Ising model on the oblique lattice: how to share the energy among clusters

The infinite oblique lattice consists of the integer points (x, y), with metric R² = 3x² + 2xy + 4y². Each site has a spin σ = ±1, and H = Σ J σᵢσⱼ, counting each pair once, with couplings labelled by symmetry class.

class | R² | example | pairs per site
1 | 3 | (0,0) to (1,0) | 1
2 | 4 | (0,0) to (0,1) | 1
3 | 5 | (1,0) to (0,1) | 1
5′ | 12 | (0,0) to (2,0), a site at its midpoint | 1

Bound the ground-state energy per site, E₀, for (J₁, J₂, J₃, J₅′) = (5, −4, −3, 1), (−3, 1, 1, 2) and (20, 6, 4, 9).

With spatial averages C = ⟨σᵢσⱼ⟩, the energy per site is E = J₁C₁ + J₂C₂ + J₃C₃ + J₅′C₅′. If a cluster's energy ε averages to E over its symmetry images, then E₀ ≥ min ε. Equal shares divide each coefficient by the number of such terms in the cluster. Optimized shares, from a linear program, move weight between terms that are congruent under the lattice's symmetries. Consistent marginals also allow differences of congruent products that are not in H, which average to zero too. Every bound is checked exactly on all states. The clusters need not be nested, and a site's letter also stands for its value.

sites | cluster | terms in C₁, C₂, C₃, C₅′ | states up to symmetry
5 | a (2,−1), b (0,0), c (1,0), d (2,0), e (0,1) | 2, 2, 2, 1 | 20
6 | a (0,0), b (1,0), c (2,0), d (−1,1), e (0,1), f (1,1) | 4, 2, 3, 2 | 36
8 | a (0,0), b (1,0), c (2,0), d (3,0), e (−1,1), f (0,1), g (1,1), k (2,1) | 6, 3, 4, 4 | 136
10 | a (0,0), b (1,0), c (2,0), d (−1,1), e (0,1), f (1,1), g (2,1), k (−1,2), l (0,2), m (1,2) | 7, 6, 6, 4 | 528

The 5-site cluster can be checked by hand. The table below lists its states up to symmetry and a flip of all spins, with their sums of the terms in C₁, C₂, C₃, C₅′, and their energies.
For (5, −4, −3, 1), equal shares for (C₁, C₂, C₃, C₅′) are (5/2, −2, −3/2, 1), which gives ε₁ ≥ −5.
For (−3, 1, 1, 2), equal shares are (−3/2, 1/2, 1/2, 2), which gives ε₂ ≥ −3.
For (20, 6, 4, 9), equal shares are (10, 3, 2, 9), which gives ε₃ ≥ −15.

abcde | sums of its terms | 2ε₁ | 2ε₂ | ε₃
+++++ | 2, 2, 2, 1 | −2 | 2 | 39
++++− | 2, 0, 0, 1 | 12 | −2 | 29
+++−+ | 0, 0, 2, −1 | −8 | −2 | −5
+++−− | 0, −2, 0, −1 | 6 | −6 | −15
++−++ | −2, 2, −2, 1 | −10 | 10 | −9
++−+− | −2, 0, 0, 1 | −8 | 10 | −11
++−−+ | 0, 0, −2, −1 | 4 | −6 | −13
+−++− | 0, 2, 0, −1 | −10 | −2 | −3
+−+−+ | −2, −2, 2, 1 | −6 | 10 | −13
+−−−+ | 2, −2, −2, 1 | 26 | −6 | 19

For (5, −4, −3, 1), take σ = −1 only where x ≡ 0 mod 2 (2-site cell). Its moments (C₁, C₂, C₃, C₅′) are (−1, 1, −1, 1), so E₀ ≤ −5. The table gives a lowest state of each cluster under equal shares, and its lower bounds. Gaps, in brackets, are relative to the ordering energy (a uniformly random configuration’s energy minus this one’s), 5. Consistent marginals gain nothing over optimized shares on these clusters. An entry “same” repeats the bound to its left.

sites | lowest state | equal | optimized
5 | ++−++ | −5 | same
6 | +−−++− | −6 (20%) | −5
8 | +−++++−+ | −17/3 (13%) | −5
10 | +−++−−++−+ | −124/21 (18%) | −5

So E₀ = −5. On 6 sites equal shares pick +−−++−, which, averaged over the cluster's symmetries, gives ⟨bc⟩ = 1 but ⟨ab⟩ = −1, although these are congruent.

For (−3, 1, 1, 2), take σ = −1 only where y ≡ 0 mod 2 (2-site cell). Its moments are (1, −1, −1, 1), so E₀ ≤ −3. Gaps, in brackets, are relative to the ordering energy, 3. Consistent marginals gain nothing over optimized shares on these clusters.

sites | lowest state | equal | optimized
5 | +++−− | −3 | same
6 | +−−−−+ | −10/3 (11%) | −3
8 | ++−−−−++ | −13/3 (44%) | −3
10 | ++−−−++++− | −79/21 (25%) | −3

So E₀ = −3.

For (20, 6, 4, 9), take σ = −1 only where x + 2y ≡ 0, 1 mod 4 (4-site cell). Its moments are (0, −1, 0, −1), so E₀ ≤ −15. Gaps, in brackets, are relative to the ordering energy, 15. Consistent marginals gain nothing over optimized shares on these clusters.

sites | lowest state | equal | optimized
5 | +++−− | −15 | same
6 | +−−−−+ | −49/3 (8.9%) | −15
8 | +−−+−++− | −53/3 (18%) | −15
10 | +−+−++−+−+ | −370/21 (17%) | −15

So E₀ = −15.

The linear programs for the two largest clusters took 0.05 s on 8 sites and 0.2 s on 10 sites.